Closed-walk bounds for the Γ-matrix Kitaev model on the maple-leaf lattice, K = (1, 3, 2)

Spins 3/2, each with five anticommuting Hermitian matrices Γ that square to 1, sit on the infinite maple-leaf lattice (3⁴.6). Its 2D cell has six sites (A1 to A6), and A4(0,−1) is A4 shifted by (0,−1) cells. Each cell's 15 bonds form three symmetry classes:
class 1, K₁ = 1: A1–A2, A1–A5, A2–A5, A3–A4, A3–A6, A4–A6 (making triangles)
class 2, K₂ = 3: A1–A4(0,−1), A2–A6, A3–A5(−1,0) (making dimers)
class 3, K₃ = 2: A1–A3(1,0), A1–A6(0,−1), A2–A3, A2–A4(0,−1), A4–A5(−1,0), A5–A6 (making hexagons)
A site uses a different Γ for each of its bonds in H = Σ K ΓᵢΓⱼ. Bound the ground-state energy per site, e, without assuming a flux sector.

Bounds are rounded outwards (lower ones down, upper ones up), and any percentage after “over” down. Gaps come from the printed bounds.

Kitaev's mapping turns H into free Majorana fermions with conserved bond signs uᵢⱼ = −uⱼᵢ = ±1. For the best signs, e = −⟨|ε|⟩/2, averaged over the eigenvalues ε of Mᵢⱼ = iKuᵢⱼ. Row sums show |ε| ≤ 9. The moments μₙ = ⟨εⁿ⟩ count closed walks, and odd loops cancel against their reverses. Let w₁, w₂, w₃, w₄, w₅, w₆, w₇ be the mean product of iu around these loops, from −1 (π flux) to 1:
w₁: A1–A2–A6–A5, six squares a cell
w₂: A2–A3–A6–A5, three squares a cell
w₃: A1–A3(1,0)–A5–A6–A2–A4(0,−1), two hexagons a cell
w₄: A1–A5–A6–A3–A2–A4(0,−1), six hexagons a cell
w₅: A1–A2–A3–A6–A5–A3(1,0), six hexagons a cell
w₆: A1–A3(1,0)–A2(1,0)–A4(1,−1)–A5(0,−1)–A6(0,−1), one hexagon a cell
w₇: A1–A2–A3–A4–A6–A5, three hexagons a cell
With ΣK² = 19 at A1,
  μ₂ = 19
  μ₄ = 607 + 48w₁ + 16w₂
  μ₆ = 22685 + 4320w₁ + 1368w₂ + 864w₃ + 288w₄ + 288w₅ + 128w₆ + 24w₇
  μ₈ = 916031 + 285312w₁ + 88928w₂ + 82944w₃ + 31488w₄ + 31488w₅ + 15360w₆ + 3488w₇ + 24320v
where −1 ≤ v ≤ 1 averages the 105 further loops a cell that 8 steps can trace.

Cauchy–Schwarz gives e ≥ −√μ₂/2 ≥ −2.1795. An even polynomial that touches t = |ε| from above at 3 and 6 uses more:
  32076 + 6075t² − 108t⁴ + t⁶ − 26244t = (t − 3)²(t − 6)²(99 + 18t + t²) ≥ 0.
Averaging gives 26244⟨|ε|⟩ ≤ 104630 − 864w₁ − 360w₂ + 864w₃ + 288w₄ + 288w₅ + 128w₆ + 24w₇, which is at most 107446, at w₁ = −1, w₂ = −1, w₃ = 1, w₄ = 1, w₅ = 1, w₆ = 1 and w₇ = 1. So e ≥ −53723/26244 > −2.0471.

For a trial sector, take u = 1 along each bond as listed, but −1 on A2–A5, A3–A6 and A5–A6, repeated in every cell. Then w₁ = −1, w₂ = −1, w₃ = 1, w₄ = 1, w₅ = 1, w₆ = 1 and w₇ = 1, and this sector has μ₄ = 543 and μ₆ = 18589. Hölder's inequality gives e ≤ −√(μ₂³/μ₄)/2 ≤ −1.7770, and polynomials under |ε| of degree 8 and 60 give −1.9529 and −2.0231. An uncertified band sum is −2.0232.

Any even polynomial above |ε| on [0, 9] bounds e from below once every loop is given its worst flux. A linear program picks one of each degree, and Sturm's theorem checks it. The last two columns describe the uncertified optimum, and like the gap they use the loop relations.
degree | loop types | e ≥ | with loop relations | relative gap to −2.0231 | touches at t | w₁, w₂, w₃, w₄
2 | 0 | −2.1795 | −2.1795 | 7.7% | 4.4 | –
4 | 2 | −2.1169 | −2.1169 | 4.6% | 4.0, 9.0 | −1, −1
6 | 7 | −2.0470 | −2.0470 | 1.2% | 3.0, 6.1 | −1, −1, 1, 1
8 | 26 | −2.0446 | −2.0414 | 0.90% | 2.8, 5.9, 9.0 | −1, −1, 1, 1
10 | 188 | −2.0446 | −2.0307 | 0.38% | 2.4, 4.8, 6.5 | −1, −1, 1, 1
The 3626 loop relations at degree 10 are among the linear inequalities that follow when two loops' signs fix that of a third.

The best lower bound is the table's entry for degree 10 with loop relations, from a separate polynomial that isn't printed. So −2.0307 ≤ e ≤ −2.0231. At degree 10 with the loop relations, w₁ ≥ −0.73 would force e ≥ −2.0229, so over 86% of those squares have π flux; and w₂ ≥ −0.67 would force e ≥ −2.0229, so over 83% of those squares have π flux; and w₃ ≤ 0.77 would force e ≥ −2.0229, so over 88% of those hexagons have zero flux. Only w₁, w₂ and w₃ were tested in this way.